Carrying a lower bound's operators from one geometry to the next: 6 electrons in 5 orbitals of aminocarbene with the three bonds at N each 40° out of plane

Aminocarbene (CH₃N, SMILES [CH]N), with the three bonds at N each 40° out of plane. Bond lengths in Å: C–N 1.29; N–H4 1.03. We keep 6 electrons in 5 atom-centred combinations of RHF/def2-SVP orbitals, and freeze the other 10. They are 1 = sp(N→H4), 2 = s(H4), 3 = sp(N), 4 = sp(C), 5 = p(C).

Let a_p and b_p remove an up and a down electron from orbital p, and E_pq = a_p†a_q + b_p†b_q. Then H = Σ h_pq E_pq + ½ Σ (pq|rs) (E_pq E_rs − δ_qr E_ps) is defined by these rounded integrals, with h_pq = h_qp and (pq|rs) = (qp|rs) = (rs|pq). Any others are set to zero. That can drop small repulsion integrals, apart from their mean field, which we add to h. With that and the rounding, this H is only a model of the active space. Energies are in millihartree.
h11 = −3018, h22 = −2189, h33 = −2864, h44 = −2198, h55 = −2200, h12 = −398, h13 = −119, h14 = 69, h15 = 65, h23 = −83, h24 = 33, h25 = 44, h34 = 31, h35 = −84, h45 = 19
(11|11) = 889, (11|22) = 509, (11|33) = 670, (11|44) = 301, (11|55) = 358, (22|22) = 795, (22|33) = 373, (22|44) = 251, (22|55) = 303, (33|33) = 768, (33|44) = 271, (33|55) = 317, (44|44) = 638, (44|55) = 540, (55|55) = 618
(12|12) = 20, (13|13) = 72, (15|15) = 4, (23|23) = 10, (24|24) = 3, (25|25) = 3, (35|35) = 6, (45|45) = 70
(11|13) = 52, (11|15) = 10, (11|23) = 3, (11|24) = −16, (11|25) = −4, (11|34) = 4, (11|45) = −4, (22|12) = 42, (22|13) = 37, (22|14) = −7, (22|15) = 3, (22|23) = −43, (22|24) = −31, (22|25) = −12, (22|34) = 6, (22|35) = 10, (22|45) = −16, (33|12) = −24, (33|13) = 15, (33|14) = 7, (33|15) = 5, (33|23) = 24, (33|24) = −9, (33|35) = −16, (33|45) = 3, (44|13) = −16, (44|14) = 3, (44|24) = 9, (44|25) = 8, (44|34) = −4, (44|35) = −11, (44|45) = −3, (55|13) = −16, (55|15) = −4, (55|23) = −5, (55|24) = 3, (55|25) = 4, (55|34) = −5, (55|35) = −9, (55|45) = −4
(12|13) = 11, (12|23) = −5, (12|35) = 3, (13|15) = 3, (13|23) = −10, (13|34) = 6, (23|25) = 3, (23|45) = 3, (24|45) = 5, (25|45) = 5, (34|45) = −4, (35|45) = −7

E₀ is the lowest energy of this finite-basis H for 6 electrons with total spin 0. ⟨H⟩ is linear in the moments γ_pq = ⟨E_pq⟩ and Γ(pq|rs) = ⟨E_pq E_rs⟩ − δ_qr γ_ps, the spin-free one- and two-electron reduced density matrices (RDMs). As H is real, we can take the state to be real, with γ_pq = γ_qp and Γ(pq|rs) = Γ(rs|pq) = Γ(qp|sr). Minimizing ⟨H⟩ over all values of the moments that meet a chosen set of necessary conditions is a semidefinite program, and gives a lower bound (the variational 2-RDM method, or bootstrap).

Our operators are the excitations E_pq, the triplet excitations M_pq = √6 b_p†a_q, the singlet pairs S_pq = b_q a_p + b_p a_q, the triplet pairs T_pq = √6 a_q a_p, the hole pairs S† and T†, and c_p = √2 a_p and c†. The square roots only clear fractions. Averaging a state over all directions of its spin leaves γ and Γ unchanged, so we always do so, for trial states too. Then γ and Γ determine the averages of our operators' products, through ⟨a_p†a_q⟩ = γ_pq/2, ⟨a_p†b_r†b_s a_q⟩ = [2Γ(pq|rs) + Γ(ps|rq)]/6 and ⟨a_p†a_r†a_s a_q⟩ = [Γ(pq|rs) − Γ(ps|rq)]/6, and the same with a and b exchanged.

The N-representability conditions that we impose are:
- Sum rules, two for the number of electrons and one for the total spin: Σ γ_pp = 6, Σ_r Γ(pq|rr) = 5γ_pq and Σ_r Γ(pr|rq) = −γ_pq.
- The square O†O has ⟨O†O⟩ ≥ 0 for every real combination O of the operators in a chosen basis, so that their moment matrix ⟨A†B⟩ is positive semidefinite. It has a block for each type of operator, and the constant 1 counts as type E. Complete blocks give the P (S, T), Q (S†, T†) and G (E, M) conditions.

For a cubic operator O, the three-body terms cancel in the anticommutator {O†, O} = O†O + OO†, which we take as its square. So ⟨{O†, O}⟩ ≥ 0 is one more condition on the same moments (Erdahl). Cubic operators in the basis get blocks of their own, with entries ⟨{A†, B}⟩. The blocks Ec and Ma hold the products E_pq c_r (spin 1/2) and M_pq a_r (spin 3/2), and if complete they give the T2 condition. Sc and Ta hold S_pq c_r (spin 1/2) and T_pq a_r (spin 3/2), and give T1. Not all are independent, as S_pq c_r + S_qr c_p + S_rp c_q = 0.

This H is small enough to diagonalize, so we do that first. To make a trial state, we take the main kets of the exact lowest state, and optimize and round their amplitudes. This trial state, which we don't normalize, gives an upper bound. In its kets, pq creates the singlet pair a_p†b_q† + a_q†b_p†, and pp creates a_p†b_p†.
ψ = 500|11 33 44⟩ + 489|12 33 44⟩ + 316|22 33 44⟩ + 178|11 35 44⟩ + 158|12 35 44⟩ − 147|15 33 44⟩ − 123|25 33 44⟩ + 87|22 35 44⟩ − 76|12 33 55⟩ − 75|11 33 55⟩ + 57|11 24 33⟩ − 49|22 33 55⟩ − 46|14 22 33⟩ − 45|13 22 44⟩ + 43|11 23 44⟩ + 32|13 44 55⟩ + 29|11 44 55⟩ + 24|11 24 35⟩ + 24|23 44 55⟩ + 24|33 44 55⟩ − 23|15 24 33⟩ + 22|12 44 55⟩ + 20|11 25 44⟩ − 17|11 22 44⟩ − 17|14 22 35⟩ + 13|13 25 44⟩ − 12|15 22 44⟩ + 12|22 44 55⟩ − 11|11 33 45⟩ + 11|22 33 45⟩ + 10|24 33 55⟩ − 9|12 33 45⟩ − 7|11 22 34⟩ + 7|13 22 55⟩ − 6|11 23 55⟩ + 6|13 24 55⟩ + 5|11 22 33⟩ − 5|11 25 33⟩ + 5|14 33 55⟩ + 4|11 24 55⟩ − 4|22 34 55⟩ + 3|11 22 35⟩ − 3|11 22 45⟩ + 3|11 22 55⟩ − 3|14 22 55⟩
Its energy is U ≈ −10038.290, and its correlation energy, counted from the determinant of its most occupied natural orbitals, is 31. The orbitals hold 1.16, 0.79, 1.83, 1.95 and 0.27 electrons. By the gap we mean U minus the lower bound, and by a gain or loss a rise or fall of the lower bound. We also use E₀ to judge our progress and decide when to stop.

We start with every linear and quadratic operator in the basis. The bound is then −10040.147.

At each step we look for single operators or small groups that would rule out the current minimizer, and shortlist them, mainly by cheap estimates that use ψ. We try each candidate by solving again, and keep the one that raises the bound most per operator. Those that we show or work through are picked afterwards: the winner, and a sample that favours large gains and violations. Choices are made before rounding, and ties or very near ties are broken arbitrarily. Gains, losses and computed bounds follow from the rounded gaps, so a very small gain or loss shows as zero. Moments, matrix entries, weights and other diagnostics are each rounded from unrounded values, so they can disagree in the last digits, or show as zero when small. Numbers are computed in floating point unless they are called proved. Proved bounds are rounded outwards, and the windows between them come from the printed numbers, as do percentages. By the minimizer we mean the optimal moments, taken near their analytic centre if they aren't unique.

Step 1. The gap is 1.857. We try 6 candidates.
Gains from some candidates: M11a4, M21a4, M41a2 and M41a5 → 0.003; M12a4, M32a4, M41a2, M41a5 and M52a4 → 0.002; M31a4, M41a2, M41a3, M41a5 and M42a3 → 0.017; S12c5, S44c5, S55c1, S55c2 and S55c3 → 0.003; S15c2, S15c4, S22c1, S35c2 and S55c4 → 0.039; S15c2, S15c4, S22c1 and S55c4 → 0.028.
A larger group can help where its members can't. So when progress is slow, we may also add many of a block's operators at once, and repeatedly drop those that the certificate needs least. Of the groups along the way that are small enough for one step (never over 14) and keep over 15% of the gain that the pruning starts with, we take the one that gains most per operator. Blocks that are hardly violated or lack fewer than four operators are left out. A dash means that the operators added gain too little to be worth pruning, or that pruning left no such group. In block Ec the pruning starts from only 64 of the missing operators.
block | lowest eigenvalue if complete | missing operators | gain from all | group left by pruning | its gain | per operator
Ec | −0.020 | 125 | 1.810 | – | – | –
Ma | −0.019 | 50 | 1.700 | M11a2, M11a5, M12a4, M13a4, M14a5, M21a3, M23a4, M31a2, M34a5, M51a2, M51a3, M51a4 | 0.643 | 0.054
Sc | −0.027 | 50 | 1.552 | S13c2, S15c2, S23c1, S25c1, S33c2, S45c3, S55c4 | 0.405 | 0.058
We keep S13c2, S15c2, S23c1, S25c1, S33c2, S45c3 and S55c4.

In tables, O combines the new operators, and perhaps some already in the basis, so that its square has a negative average at the minimizer.

Steps 2 and 3, showing only what we keep:
step | gap | add | O | ⟨{O†, O}⟩ | in ψ | gain
2 | 1.452 | S45c2 | S55c4 + 0.3 S15c2 − 0.3 S45c2 + 0.3 S45c3 − 0.25 S25c1 | −0.0016 | 0.0038 | 0.109
3 | 1.343 | S35c1, S55c1 | (no short one found with round coefficients and a sizeable violation) | – | – | 0.122

The dual solution is a certificate: it writes ⟨H⟩ as the bound plus nonnegative terms, such as weighted squares. A term's slack is its value in ψ, so the slacks add up to the gap and show where the bound, or ψ, falls short. In a tight certificate, an operator's square can therefore have a large weight only if the operator nearly annihilates ψ. A certificate's split into squares isn't unique, so squares that we quote in different places can come from different splits.

Step 4. The gap is 1.221. We try 54 candidates, and show 7.
Slack in each block or other part of the certificate, leaving out any that rounds to zero: E 0.39, M 0.27, S 0.03, S† 0.20, T† 0.21, Sc 0.12.
Terms with most slack, taking at most one from each block: the square of M32 + 0.97 M31 + 0.78 M52 − 0.68 M35 + … with weight 12 has 0.20; the square of E22 + 0.62 E12 + 0.56 E31 − 0.65 + … with weight 135 has 0.17; the square of S35† + 0.41 S22† − 0.41 S23† + 0.4 S12† + … with weight 39 has 0.12.
Gains from some candidates: S14c5 → 0.028; S22c1, S22c4 and S34c2 → 0.053; S22c1 and S22c5 → 0.020; S22c1, S44c5 and S55c3 → 0.020; S22c4 and S34c2 → 0.036; S34c5 → 0.023; S35c2 → 0.023.
We again add many operators at once and prune them. In block Ec the pruning starts from only 64 of the missing operators.
block | lowest eigenvalue if complete | missing operators | gain from all | group left by pruning | its gain | per operator
Ec | −0.010 | 125 | 1.174 | – | – | –
Ma | −0.011 | 50 | 1.064 | M11a2, M11a5, M12a3, M12a4, M12a5, M21a5, M22a3, M31a2, M32a3, M34a5, M41a2, M41a5, M51a2, M51a4 | 0.165 | 0.012
Sc | −0.013 | 40 | 0.916 | S11c2, S11c4, S11c5, S22c1, S22c5, S23c4, S33c1, S34c1, S44c5, S55c3 | 0.393 | 0.039
We keep S11c2, S11c4, S11c5, S22c1, S22c5, S23c4, S33c1, S34c1, S44c5 and S55c3.

Steps 5 to 7, showing only what we keep:
step | gap | add | O | ⟨{O†, O}⟩ | in ψ | gain
5 | 0.828 | S14c5 | (no short one found with round coefficients and a sizeable violation) | – | – | 0.063
6 | 0.765 | S23c5 | (no short one found with round coefficients and a sizeable violation) | – | – | 0.046
7 | 0.719 | S24c1, S33c5, S44c3 | (no short one found with round coefficients and a sizeable violation) | – | – | 0.072

With 25 operators added, the gap is 0.647. We stop here, because the gap is small enough. Complete blocks would leave 0.046. We try removing each cubic operator in turn, but drop none.

The sum-of-squares certificate for the conditions that we chose, rounded to rational numbers and verified in exact arithmetic, proves E₀ ≥ −10038.938. These are some of its main squares:
weight | operator | slack
40 | S22c1 + 0.47 S55c3 − 0.4 S55c4 − 0.32 S15c2 + … | 0.03
27 | S55c4 − 0.46 S25c1 + 0.4 S15c2 + 0.34 S45c3 + … | 0.05
23 | S13c2 − 0.94 S23c1 + 0.26 S45c2 + 0.23 S14c5 + … | 0.04
18 | S11c2 − 0.4 S11c5 − 0.26 S25c1 + 0.22 S45c2 + … | 0.02
To see why S13c2 and S23c1 go together, note that S13c2|12 33 44⟩ = S23c1|12 33 44⟩. So this ket of ψ is annihilated by S13c2 − S23c1. Its square averages to 0.17 in ψ, against 0.55 for S13c2 alone.
Note that (S11c2)†|25 33 44⟩ = −(S11c5)†|22 33 44⟩. These kets have amplitudes −123 and 316 in ψ, so they cancel in the adjoint of S11c2 − 0.39 S11c5. Its square averages to 0.056 in ψ, against 0.17 for S11c2 alone.

With the trial state, we have proved −10038.938 ≤ E₀ ≤ −10038.290, a window of 0.648, or 2.1% of ψ's correlation energy. Our earlier diagonalization gave E₀ ≈ −10038.334, so the lower bound is off by 0.604 and the upper by 0.044.

The next geometry: 6 electrons in 5 orbitals of aminocarbene with the three bonds at N each 24° out of plane. We number each geometry's orbitals to match the last as well as we can, by their names, integrals and mean-field density, and carry each operator over by those numbers. H now has these integrals:
h11 = −3032, h22 = −2123, h33 = −2788, h44 = −2181, h55 = −2183, h12 = −412, h13 = −64, h14 = 76, h15 = 34, h23 = −42, h24 = 12, h25 = −8, h34 = 17, h35 = −113, h45 = 40
(11|11) = 931, (11|22) = 522, (11|33) = 685, (11|44) = 294, (11|55) = 351, (22|22) = 783, (22|33) = 391, (22|44) = 218, (22|55) = 261, (33|33) = 731, (33|44) = 289, (33|55) = 338, (44|44) = 637, (44|55) = 539, (55|55) = 628
(12|12) = 19, (13|13) = 61, (14|14) = 2, (15|15) = 3, (23|23) = 7, (34|34) = 2, (35|35) = 6, (45|45) = 67
(11|12) = 2, (11|13) = 25, (11|14) = 10, (11|15) = 15, (11|24) = −12, (11|34) = 12, (11|35) = −13, (11|45) = −8, (22|12) = 38, (22|13) = 16, (22|14) = 2, (22|15) = 8, (22|23) = −28, (22|24) = −19, (22|25) = −3, (22|34) = 9, (22|35) = 2, (22|45) = −8, (33|12) = −17, (33|13) = 28, (33|14) = 8, (33|23) = 12, (33|24) = −8, (33|25) = 3, (33|34) = 5, (33|35) = −13, (33|45) = −4, (44|12) = −3, (44|13) = −15, (44|15) = 3, (44|23) = 3, (44|24) = 6, (44|25) = 5, (44|34) = −8, (44|35) = −11, (55|13) = −21, (55|14) = −4, (55|15) = 3, (55|25) = 3, (55|34) = −4, (55|35) = −3, (55|45) = −16
(12|13) = 3, (12|23) = −3, (12|35) = 2, (13|14) = 5, (13|15) = −2, (13|23) = −2, (13|34) = 3, (13|35) = −5, (14|35) = −2, (14|45) = 2, (15|45) = −3, (24|45) = 2, (25|45) = 2, (34|45) = −6, (35|45) = −7

As before, we first diagonalize H and make a trial state:
ψ = 500|11 33 44⟩ + 487|12 33 44⟩ + 319|22 33 44⟩ + 265|11 35 44⟩ + 235|12 35 44⟩ + 131|22 35 44⟩ − 81|15 33 44⟩ + 77|11 24 33⟩ − 72|25 33 44⟩ + 70|11 44 55⟩ − 64|11 33 55⟩ − 64|12 33 55⟩ − 57|14 22 33⟩ + 52|12 44 55⟩ + 51|11 24 35⟩ − 43|22 33 55⟩ + 37|11 23 44⟩ − 35|14 22 35⟩ − 32|13 22 44⟩ + 28|13 44 55⟩ + 26|22 44 55⟩ + 22|23 44 55⟩ − 21|15 24 33⟩ + 16|11 24 55⟩ + 14|13 25 44⟩ − 13|11 22 44⟩ + 9|11 25 44⟩ − 9|14 22 55⟩ + 8|11 22 33⟩ + 8|13 24 55⟩ − 8|15 22 44⟩ + 7|22 33 45⟩ − 6|11 22 34⟩ + 6|11 22 35⟩ − 6|12 33 45⟩ + 6|24 33 55⟩ + 5|13 22 55⟩ + 5|14 33 55⟩ − 5|22 34 55⟩ + 4|11 22 55⟩ + 4|33 44 55⟩ − 3|11 22 45⟩ − 3|11 23 55⟩ − 3|11 25 33⟩ − 3|13 22 45⟩
Its energy is U ≈ −9832.501, and its correlation energy, counted from the determinant of its most occupied natural orbitals, is 34. The orbitals hold 1.21, 0.80, 1.67, 1.95 and 0.37 electrons.

With the same 25 cubic operators, the bound is −9833.505 and the gap is 1.004. This is what removing some of them would lose, for the last H and for this one:
operator | loss before | loss now
S13c2 | 0.116 | 0.288
S22c1 | 0.264 | 0.136
S23c4 | 0.056 | 0.097
S23c5 | 0.071 | 0.005
S24c1 | 0.031 | 0.042
S33c2 | 0.038 | 0.021
S35c1 | 0.072 | 0.057
S44c5 | 0.076 | 0.041
S55c3 | 0.146 | 0.092
S55c4 | 0.250 | 0.154

Steps 1 and 2, showing only what we keep:
step | gap | add | O | ⟨{O†, O}⟩ | in ψ | gain
1 | 1.004 | S22c3 | (no short one found with round coefficients and a sizeable violation) | – | – | 0.073
2 | 0.931 | S25c3 | (no short one found with round coefficients and a sizeable violation) | – | – | 0.068

If a square averages to −v at the minimizer, forcing it up to zero should raise the bound by about kv²/2, where k is its stiffness. A new operator often gains more than that, since it allows other squares too. One extra solve gives the stiffness of every square: 1/k = gᵀ(∇²Φ)⁻¹g, where g is the gradient of that average with respect to the independent moments, and Φ = −μ Σ log det is the interior-point solver's barrier, summed over the blocks and scalar inequalities, at the central path's point with μ = gap/200.

Step 3. The gap is 0.863. We try 20 candidates, and show 6.
Terms with most slack: the square of E11 − 0.8 E35 + 0.65 E33 − 1.21 + … with weight 115 has 0.14; the square of S13c2 − 0.84 S23c1 − 0.43 S55c3 − 0.31 S44c5 + … with weight 28 has 0.12.
add | lowest eigenvector of the enlarged matrix | eigenvalue −v | eigenvector's square in ψ | k | kv²/2 | gain
S11c3 | 0.6 S23c1 + 0.4 S11c2 + 0.3 S11c3 − 0.3 S13c2 + … | −0.0022 | 0.0016 | 12000 | 0.029 | 0.050
S12c4 | 0.5 S11c2 + 0.4 S24c1 − 0.3 S11c5 + 0.3 S12c4 + … | −0.0026 | 0.0025 | 11000 | 0.037 | 0.047
S13c4 | 0.4 S13c2 + 0.3 S15c2 − 0.3 S44c5 − 0.2 S13c4 + … | −0.00077 | 0.0028 | 42000 | 0.012 | 0.023
S15c4 | 0.4 S25c1 + 0.4 S15c4 − 0.4 S15c2 + 0.3 S14c5 + … | −0.0013 | 0.0017 | 16000 | 0.014 | 0.023
S22c4 | 0.5 S13c2 + 0.4 S22c4 − 0.4 S23c1 + 0.3 S25c1 + … | −0.0059 | 0.0041 | 3400 | 0.059 | 0.067
S34c5 | 0.5 S34c5 + 0.4 S55c4 − 0.3 S45c3 + 0.3 S11c5 + … | −0.0036 | 0.0014 | 5300 | 0.034 | 0.053
We keep S22c4, which takes three electrons from s(H4) and sp(C). Note that S22c4|22 33 44⟩ = S11c4|11 33 44⟩. These kets have amplitudes 319 and 500 in ψ, so they cancel in S22c4 − 0.64 S11c4. Its square averages to 0.12 in ψ, against 0.92 for S22c4 alone. The new certificate has S22c4 in the square of S13c2 − 0.54 S23c1 + 0.5 S11c2 + 0.41 S22c4 − 0.29 S11c4 + 0.28 S22c3 + …, with weight 13, and its cross terms with S22c4 supply 12 of the coefficient 18 of Γ(22|34) in ⟨H⟩.

Step 4. The gap is 0.796. We try 20 candidates, and show 8.
add | eigenvector | −v | in ψ | k | kv²/2 | gain
S34c5 | 0.5 S34c5 + 0.4 S55c4 − 0.4 S45c3 + 0.3 S23c5 + … | −0.0046 | 0.0016 | 4500 | 0.048 | 0.055
S12c4 | 0.6 S11c2 + 0.4 S22c1 + 0.3 S24c1 + 0.3 S12c4 + … | −0.0027 | 0.0027 | 11000 | 0.040 | 0.055
S13c5 | 0.5 S11c2 + 0.3 S33c5 + 0.3 S55c4 − 0.3 S13c5 + … | −0.00080 | 0.0013 | 31000 | 0.010 | 0.024
S14c2 | 0.6 S11c2 − 0.4 S14c2 + 0.3 S22c1 − 0.2 S11c4 + … | −0.0032 | 0.0033 | 6900 | 0.035 | 0.055
S14c3 | 0.5 S15c2 + 0.4 S11c5 + 0.3 S13c2 + 0.1 S14c3 + … | −0.00071 | 0.0021 | 42000 | 0.011 | 0.017
S35c4 | 0.5 S45c3 − 0.4 S55c4 + 0.4 S35c4 − 0.3 S15c2 + … | −0.0031 | 0.0012 | 11000 | 0.053 | 0.055
S44c2 | 0.5 S44c5 + 0.3 S15c2 + 0.3 S55c3 + 0.1 S44c2 + … | −0.0010 | 0.0048 | 9900 | 0.005 | 0.015
S45c1 | 0.4 S45c1 + 0.4 S15c2 − 0.4 S25c1 − 0.3 S13c2 + … | −0.0018 | 0.0018 | 11000 | 0.018 | 0.035
We keep S34c5, which takes three electrons from sp(N), sp(C) and p(C). Note that S55c4|12 44 55⟩ = −2 S34c5|12 35 44⟩. These kets have amplitudes 52 and 235 in ψ, so they cancel in S55c4 + 0.44 S34c5. Its square averages to 0.090 in ψ, against 0.14 for S55c4 alone. The new certificate has S34c5 in the square of S55c4 − 0.81 S11c2 + 0.79 S15c2 + 0.64 S34c5 + …, with weight 8.4, and its cross terms with S34c5 supply −21 of the coefficient −22 of Γ(35|44) in ⟨H⟩.

Step 5. The gap is 0.741. We try 23 candidates, and show 7.
Slack by part: E 0.20, M 0.09, S 0.01, S† 0.06, T† 0.07, Sc 0.31.
add | eigenvector | −v | in ψ | k | kv²/2 | gain
S12c4 | 0.5 S11c2 + 0.3 S22c1 + 0.3 S24c1 + 0.3 S12c4 + … | −0.0029 | 0.0030 | 11000 | 0.046 | 0.053
S14c2 | 0.5 S11c2 − 0.4 S14c2 + 0.3 S22c1 + 0.3 S23c5 + … | −0.0034 | 0.0036 | 6700 | 0.039 | 0.053
S15c3 | 0.4 S55c3 + 0.4 S11c2 + 0.4 S33c5 + 0.4 S15c3 + … | −0.0012 | 0.0011 | 23000 | 0.017 | 0.036
S15c4 | 0.4 S15c2 − 0.4 S15c4 − 0.3 S14c5 + 0.3 S11c2 + … | −0.0016 | 0.0014 | 17000 | 0.022 | 0.031
S25c4, S55c2 | 0.5 S25c1 + 0.4 S25c4 + 0.4 S55c4 − 0.3 S15c2 + … | −0.0027 | 0.0014 | 16000 | 0.058 | 0.093
S34c2 | 0.4 S23c1 − 0.4 S13c2 + 0.4 S22c1 − 0.3 S34c2 + … | −0.0014 | 0.0017 | 14000 | 0.014 | 0.034
S44c2 | 0.5 S44c5 − 0.4 S25c1 − 0.3 S33c5 + 0.1 S44c2 + … | −0.0013 | 0.0052 | 8200 | 0.007 | 0.022
We keep S12c4, which takes three electrons from sp(N→H4), s(H4) and sp(C). Note that S12c4|12 33 44⟩ = S11c4|11 33 44⟩. These kets have amplitudes 487 and 500 in ψ, so they cancel in S12c4 − 0.97 S11c4. Its square averages to 0.14 in ψ, against 2.2 for S12c4 alone. The new certificate has S12c4 in the square of S11c2 + 0.78 S22c1 + 0.59 S55c4 + 0.31 S12c4 + …, with weight 16.

With 5 operators added, the gap is 0.688. We stop here, because the gap is small enough. Complete blocks would leave 0.044. We try removing each cubic operator in turn, and drop S33c2 and S45c2, which add little. The gap is then 0.709.

The sum-of-squares certificate for the conditions that we chose, rounded to rational numbers and verified in exact arithmetic, proves E₀ ≥ −9833.211. These are some of its main squares:
weight | operator | slack
42 | S13c2 − 0.74 S23c1 − 0.32 S55c4 − 0.24 S55c3 + … | 0.10
33 | S22c1 − 0.48 S55c4 + 0.47 S11c2 + 0.37 S55c3 + … | 0.06
23 | S55c4 + 0.76 S11c2 + 0.64 S15c2 − 0.49 S25c1 + … | 0.06
15 | S25c1 − 0.5 S55c3 − 0.47 S15c2 + 0.42 S23c1 + … | 0.04

With the trial state, we have proved −9833.211 ≤ E₀ ≤ −9832.500, a window of 0.711, or 2.1% of ψ's correlation energy. Our earlier diagonalization gave E₀ ≈ −9832.536, so the lower bound is off by 0.675 and the upper by 0.036.

The next geometry: 6 electrons in 5 orbitals of aminocarbene with the three bonds at N each 8° out of plane. The orbitals are now 1 = sp(N→H4), 2 = s(H4), 3 = p(N), 4 = sp(C), 5 = p(C). H now has these integrals:
h11 = −3050, h22 = −2093, h33 = −2748, h44 = −2170, h55 = −2152, h12 = −421, h13 = −29, h14 = 70, h15 = 10, h23 = −20, h24 = −5, h25 = −4, h34 = 6, h35 = −103, h45 = 12
(11|11) = 953, (11|22) = 530, (11|33) = 699, (11|44) = 287, (11|55) = 331, (22|22) = 781, (22|33) = 401, (22|44) = 205, (22|55) = 235, (33|33) = 705, (33|44) = 300, (33|55) = 346, (44|44) = 634, (44|55) = 539, (55|55) = 622
(12|12) = 18, (13|13) = 69, (14|14) = 3, (15|15) = 2, (23|23) = 6, (34|34) = 2, (35|35) = 6, (45|45) = 68
(11|12) = 2, (11|13) = 9, (11|14) = 20, (11|15) = 6, (11|24) = −10, (11|34) = 5, (11|35) = −19, (11|45) = −2, (22|12) = 34, (22|13) = 7, (22|14) = 7, (22|15) = 3, (22|23) = −10, (22|24) = −14, (22|34) = 4, (22|35) = −3, (22|45) = −2, (33|12) = −13, (33|13) = 17, (33|14) = 9, (33|23) = 5, (33|24) = −6, (33|25) = 2, (33|34) = 2, (33|35) = −12, (44|12) = −5, (44|13) = −7, (44|14) = −2, (44|15) = 2, (44|24) = 3, (44|34) = −3, (44|35) = −14, (55|12) = −4, (55|13) = −10, (55|14) = −5, (55|15) = 2, (55|34) = −2, (55|35) = −9, (55|45) = −6
(13|14) = 3, (13|15) = −6, (13|23) = 3, (13|35) = −2, (13|45) = 2, (14|35) = −2, (15|45) = −4, (23|45) = 2, (25|45) = 2, (34|45) = −6, (35|45) = −2

As before, we first diagonalize H and make a trial state:
ψ = 500|11 33 44⟩ + 481|12 33 44⟩ + 316|11 35 44⟩ + 315|22 33 44⟩ + 278|12 35 44⟩ + 155|22 35 44⟩ + 100|11 44 55⟩ + 85|11 24 33⟩ + 75|12 44 55⟩ + 72|11 24 35⟩ − 65|11 33 55⟩ − 64|12 33 55⟩ − 62|14 22 33⟩ − 48|14 22 35⟩ − 44|22 33 55⟩ + 38|22 44 55⟩ − 34|15 33 44⟩ − 30|25 33 44⟩ + 29|11 24 55⟩ + 18|11 23 44⟩ + 17|13 25 44⟩ − 17|14 22 55⟩ − 15|13 22 44⟩ + 13|13 44 55⟩ − 12|11 22 44⟩ + 11|23 44 55⟩ + 10|14 25 33⟩ + 9|11 22 33⟩ + 9|11 22 35⟩ + 6|11 22 55⟩ + 5|11 25 44⟩ − 5|15 22 44⟩ − 4|11 33 45⟩ + 4|12 33 45⟩ − 4|13 22 45⟩ + 4|13 24 55⟩ − 4|33 44 55⟩ − 3|11 22 34⟩ + 3|11 23 45⟩ + 2|13 22 55⟩
Its energy is U ≈ −9754.931, and its correlation energy, counted from the determinant of its most occupied natural orbitals, is 37. The orbitals hold 1.24, 0.79, 1.57, 1.94 and 0.45 electrons, each rounded separately.

With the same 28 cubic operators, the bound is −9755.973 and the gap is 1.042. This is what removing some of them would lose, for the last H and for this one:
operator | loss before | loss now
S11c2 | 0.145 | 0.157
S13c2 | 0.333 | 0.355
S22c3 | 0.094 | 0.103
S23c4 | 0.176 | 0.193
S25c3 | 0.076 | 0.073
S44c5 | 0.075 | 0.033
S55c1 | 0.095 | 0.017
S55c3 | 0.136 | 0.134
S55c4 | 0.282 | 0.228

Step 1. The gap is 1.042. We try 20 candidates, and show 6.
Slack by part: E 0.31, M 0.04, S 0.01, S† 0.10, T† 0.07, Sc 0.51.
add | eigenvector | −v | in ψ | k | kv²/2 | gain
S13c4 | 0.5 S13c2 − 0.4 S55c4 − 0.4 S23c1 − 0.2 S13c4 + … | −0.00059 | 0.0027 | 32000 | 0.006 | 0.017
S14c3 | 0.4 S55c4 − 0.4 S13c2 + 0.3 S23c1 − 0.2 S14c3 + … | −0.00057 | 0.0026 | 35000 | 0.006 | 0.017
S15c4 | 0.5 S25c1 − 0.4 S15c2 + 0.4 S13c2 + 0.3 S15c4 + … | −0.0031 | 0.0011 | 13000 | 0.062 | 0.110
S25c4 | 0.5 S25c4 + 0.4 S25c1 + 0.3 S44c5 + 0.3 S13c2 + … | −0.0045 | 0.0023 | 7000 | 0.071 | 0.109
S33c2 | 0.4 S22c1 + 0.4 S25c3 − 0.4 S22c4 + 0.3 S33c2 + … | −0.0037 | 0.0047 | 9600 | 0.066 | 0.086
S45c1 | 0.6 S25c1 − 0.4 S15c2 + 0.4 S13c2 − 0.3 S45c1 + … | −0.0032 | 0.0012 | 11000 | 0.056 | 0.110
We keep S15c4, which takes three electrons from sp(N→H4), sp(C) and p(C). The new certificate has S15c4 in the square of S13c2 − 0.69 S23c1 − 0.62 S15c2 + 0.29 S15c4 + …, with weight 24, and its cross terms with S15c4 supply −8.6 of the coefficient −20 of Γ(11|24) in ⟨H⟩.

Step 2. The gap is 0.932. We try 16 candidates, and show 7.
add | eigenvector | −v | in ψ | k | kv²/2 | gain
S11c3 | 0.5 S23c1 − 0.4 S44c5 + 0.3 S33c5 + 0.2 S11c3 + … | −0.0010 | 0.0030 | 13000 | 0.007 | 0.011
S14c3 | 0.5 S13c2 − 0.4 S33c5 − 0.4 S55c3 + 0.2 S14c3 + … | −0.0010 | 0.0019 | 28000 | 0.014 | 0.035
S24c3 | 0.4 S23c1 + 0.4 S25c1 − 0.3 S13c2 + 0.1 S24c3 + … | −0.00026 | 0.0022 | 72000 | 0.002 | 0.006
S24c5 | 0.4 S14c5 + 0.4 S13c2 + 0.4 S11c5 − 0.3 S24c5 + … | −0.0018 | 0.0017 | 10000 | 0.016 | 0.041
S25c4 | 0.5 S25c4 + 0.3 S25c1 + 0.3 S44c5 + 0.3 S11c5 + … | −0.0022 | 0.0022 | 10000 | 0.024 | 0.038
S33c2 | 0.4 S22c1 + 0.4 S23c5 + 0.4 S25c3 + 0.3 S33c2 + … | −0.0040 | 0.0047 | 9800 | 0.078 | 0.086
S44c1 | 0.5 S55c4 + 0.4 S11c2 − 0.3 S11c4 + 0.1 S44c1 + … | −0.0017 | 0.0019 | 16000 | 0.023 | 0.035
We keep S33c2, which takes three electrons from s(H4) and p(N).

With 2 operators added, the gap is 0.846. We stop here, because the gap is small enough. Complete blocks would leave 0.066. We try removing each cubic operator in turn, and drop S11c5, which adds little. The gap is then 0.858.

The sum-of-squares certificate for the conditions that we chose, rounded to rational numbers and verified in exact arithmetic, proves E₀ ≥ −9755.789. These are some of its main squares:
weight | operator | slack
50 | S13c2 − 0.69 S23c1 − 0.23 S23c4 − 0.22 S55c3 + … | 0.14
44 | S22c1 + 0.47 S11c2 + 0.14 S23c5 + 0.14 S25c3 + … | 0.08
32 | S55c4 + 0.39 S23c5 + 0.38 S34c5 + 0.34 S25c3 + … | 0.09
24 | S25c1 − 0.72 S55c3 − 0.67 S15c2 − 0.51 S33c5 + … | 0.06

With the trial state, we have proved −9755.789 ≤ E₀ ≤ −9754.931, a window of 0.858, or 2.3% of ψ's correlation energy. Our earlier diagonalization gave E₀ ≈ −9754.981, so the lower bound is off by 0.808 and the upper by 0.050.

Here is a summary, with the gap that each H has if we give it the final basis, or complete blocks:
angle out of plane at N in degrees | gap at first | added | dropped | kept | gap then | with the final basis | with complete blocks
40 | 1.857 | 25 | 0 | 25 | 0.647 | 0.555 | 0.046
24 | 1.004 | 5 | 2 | 28 | 0.709 | 0.690 | 0.044
8 | 1.042 | 2 | 1 | 29 | 0.858 | 0.858 | 0.066